Order of two Bloch levels at Y in an orthorhombic lattice with space group Pmma

A particle in the infinite continuum has H = −∇² + V, with

V = −0.2 C₁ + 0.2 C₂ + 0.2 C₃
C₁ = sin x sin z
C₂ = cos y
C₃ = cos y cos z

The coordinates are the phases bᵢ·r of the cell's reciprocal basis, so ∇² = ∂x² + 1.5∂y² + 0.5∂z², with energies in units of ħ²b₁²/2m. Reciprocal vectors G = (h, j, l) have integer entries, and |G|² = h² + 1.5j² + 0.5l².

At Bloch vector k = (0, 1/2, 0), sector A is even under (x, y, z) → (−x + π, y, z) and (−x, y, −z), and odd under (−x, −y, −z). Sector B is even under (−x + π, y, z), (x, −y, z) and (−x, y, −z). Bound their lowest levels, E_A and E_B, and Δ = E_B − E_A.

Bounds are rounded outwards (lower ones down, upper ones up). Percentages, and bounds on Δ for this V, come from the printed numbers.

Term by term V ≥ −(0.2×1 + 0.2×1 + 0.2×1) = −0.6, and subdividing the cell proves V ≥ v = −0.483.

Sector A has symmetrized waves of kinetic energy 0.375, 0.875, 1.875, …, of which eight are needed.

function | kinetic energy t | mean square
f₁ = sin(y/2) | 0.375 | 1/2
f₂ = sin(y/2) cos z | 0.875 | 1/4
f₃ = sin x sin(y/2) sin z | 1.875 | 1/8
f₄ = sin(y/2) cos 2z | 2.375 | 1/4
f₅ = sin x sin(y/2) sin 2z | 3.375 | 1/8
f₆ = sin(3y/2) | 3.375 | 1/2
f₇ = sin(3y/2) cos z | 3.875 | 1/4
f₈ = sin(3y/2) cos 2z | 5.375 | 1/4

C₁f₁ = f₃
C₂f₁ = −(1/2) f₁ + (1/2) f₆
C₃f₁ = −(1/2) f₂ + (1/2) f₇
Vf₁ = −0.1 f₁ − 0.1 f₂ − 0.2 f₃ + 0.1 f₆ + 0.1 f₇
C₁f₂ = (1/2) f₅
C₂f₂ = −(1/2) f₂ + (1/2) f₇
C₃f₂ = −(1/4) f₁ − (1/4) f₄ + (1/4) f₆ + (1/4) f₈
Vf₂ = −0.05 f₁ − 0.1 f₂ − 0.05 f₄ − 0.1 f₅ + 0.05 f₆ + 0.1 f₇ + 0.05 f₈

So f₁ has energy θ = 0.375 − 0.1 = 0.275, and squared couplings (after normalization) w₂ = 0.1²/2 = 0.005, w₃ = 0.2²/4 = 0.01, w₆ = 0.1² = 0.01 and w₇ = 0.1²/2 = 0.005. Orthogonal to f₁ and f₂, H ≥ t + v ≥ 1.875 − 0.483 = 1.392. So E = 0.2497 is a lower bound if the Schur complement of H − E on f₁ and f₂ is nonnegative. Each other function lowers that by at most the product of its couplings over t + v − E, which leaves 1/2 × [[a, b], [b, c]], with
a = 0.0253 − 0.01/1.1423 − 0.01/2.6423 − 0.005/3.1423 ≥ 0.01116
c = 0.26265 − 0.00125/1.6423 − 0.005/2.6423 − 0.005/3.1423 − 0.00125/4.6423 ≥ 0.25813
|b| = |−0.05 − 0.005/2.6423 − 0.005/3.1423| ≤ 0.05349
As a > 0 and ac ≥ b², E_A ≥ 0.2497. From above, f₁ + u f₂ has energy (0.275 − 0.1 u + 0.3875 u²)/(1 + 0.5 u²), and u = 0.2 gives E_A ≤ 0.2652.

Sector B starts at t = 0.375, 0.875, 1.875, …, of which eight are needed.

function | t | mean square
g₁ = cos(y/2) | 0.375 | 1/2
g₂ = cos(y/2) cos z | 0.875 | 1/4
g₃ = sin x cos(y/2) sin z | 1.875 | 1/8
g₄ = cos(y/2) cos 2z | 2.375 | 1/4
g₅ = sin x cos(y/2) sin 2z | 3.375 | 1/8
g₆ = cos(3y/2) | 3.375 | 1/2
g₇ = cos(3y/2) cos z | 3.875 | 1/4
g₈ = cos(3y/2) cos 2z | 5.375 | 1/4

C₁g₁ = g₃
C₂g₁ = (1/2) g₁ + (1/2) g₆
C₃g₁ = (1/2) g₂ + (1/2) g₇
Vg₁ = 0.1 g₁ + 0.1 g₂ − 0.2 g₃ + 0.1 g₆ + 0.1 g₇
C₁g₂ = (1/2) g₅
C₂g₂ = (1/2) g₂ + (1/2) g₇
C₃g₂ = (1/4) g₁ + (1/4) g₄ + (1/4) g₆ + (1/4) g₈
Vg₂ = 0.05 g₁ + 0.1 g₂ + 0.05 g₄ − 0.1 g₅ + 0.05 g₆ + 0.1 g₇ + 0.05 g₈

Here θ = 0.375 + 0.1 = 0.475, and w₂ = 0.1²/2 = 0.005, w₃ = 0.2²/4 = 0.01, w₆ = 0.1² = 0.01 and w₇ = 0.1²/2 = 0.005. Keeping g₁ and g₂, with E = 0.45 below 1.875 − 0.483:
a = 0.025 − 0.01/0.942 − 0.01/2.442 − 0.005/2.942 ≥ 0.0085
c = 0.2625 − 0.00125/1.442 − 0.005/2.442 − 0.005/2.942 − 0.00125/4.442 ≥ 0.2576
|b| = |0.05 − 0.005/2.442 − 0.005/2.942| ≤ 0.0463
As a > 0 and ac ≥ b², E_B ≥ 0.45. From above, g₁ + u g₂ has energy (0.475 + 0.1 u + 0.4875 u²)/(1 + 0.5 u²), and u = −0.2 gives E_B ≤ 0.466.

So far 0.1848 ≤ Δ ≤ 0.2163, which already puts A lower. Now let P project on a sector's n functions of least kinetic energy, listed above or not. Ritz's upper bound ignores the rest. Schur's lower bound keeps the couplings to them, but lowers V to −0.483 among them. Aronszajn's lowers W = V + 0.483 ≥ 0 to WP(PWP)⁻¹PW, and also bounds the second level, which Temple's inequality needs.

sector | n | Ritz (upper) | Schur | Aronszajn | Temple | (upper − best lower)/splitting | time
A | 1 | 0.275 | 0.230 | 0.234 | 0.083 | 20% | 5 ms
A | 3 | 0.2588 | 0.2519 | 0.2521 | 0.2218 | 3.3% | 4 ms
A | 7 | 0.252935 | 0.252878 | 0.252880 | 0.252420 | 0.027% | 4 ms
A | 16 | 0.2528899 | 0.2528840 | 0.2528840 | 0.2527903 | 0.0029% | 6 ms
A | 36 | 0.25288433 | 0.25288432 | 0.25288432 | 0.25288427 | 4.9×10⁻⁶% | 7 ms
B | 1 | 0.48 | 0.34 | 0.35 | −0.57 | 64% | 4 ms
B | 3 | 0.4588 | 0.4542 | 0.4542 | 0.4363 | 2.3% | 4 ms
B | 7 | 0.454972 | 0.454925 | 0.454925 | 0.454567 | 0.023% | 4 ms
B | 16 | 0.4549334 | 0.4549294 | 0.4549295 | 0.4548689 | 0.0019% | 6 ms

Hence 0.20204517 ≤ Δ ≤ 0.20204908, and A is lower. Among all the levels at this k (uncertified), E_A is band 1 and E_B is band 2.

First-order perturbation theory gives Δ = 0.2. Second order gives 0.275 − 0.005/0.5 − 0.01/1.5 − 0.01/3 − 0.005/3.5 ≈ 0.25357 for A, which is provably too high, by about 0.34% of |Δ|. For B it gives 0.475 − 0.005/0.5 − 0.01/1.5 − 0.01/3 − 0.005/3.5 ≈ 0.45357, which is provably too low, by about 0.67% of |Δ|.

With λV in place of V, second order predicts Δ ≈ 0.2 λ.

λ | predicted | certified Δ
−1 | −0.200 | [−0.203, −0.202]
0.25 | 0.0500 | [0.0500, 0.0501]
0.5 | 0.100 | [0.100, 0.101]
1 | 0.200 | [0.202, 0.203]
2 | 0.400 | [0.413, 0.414]
4 | 0.800 | [0.872, 0.873]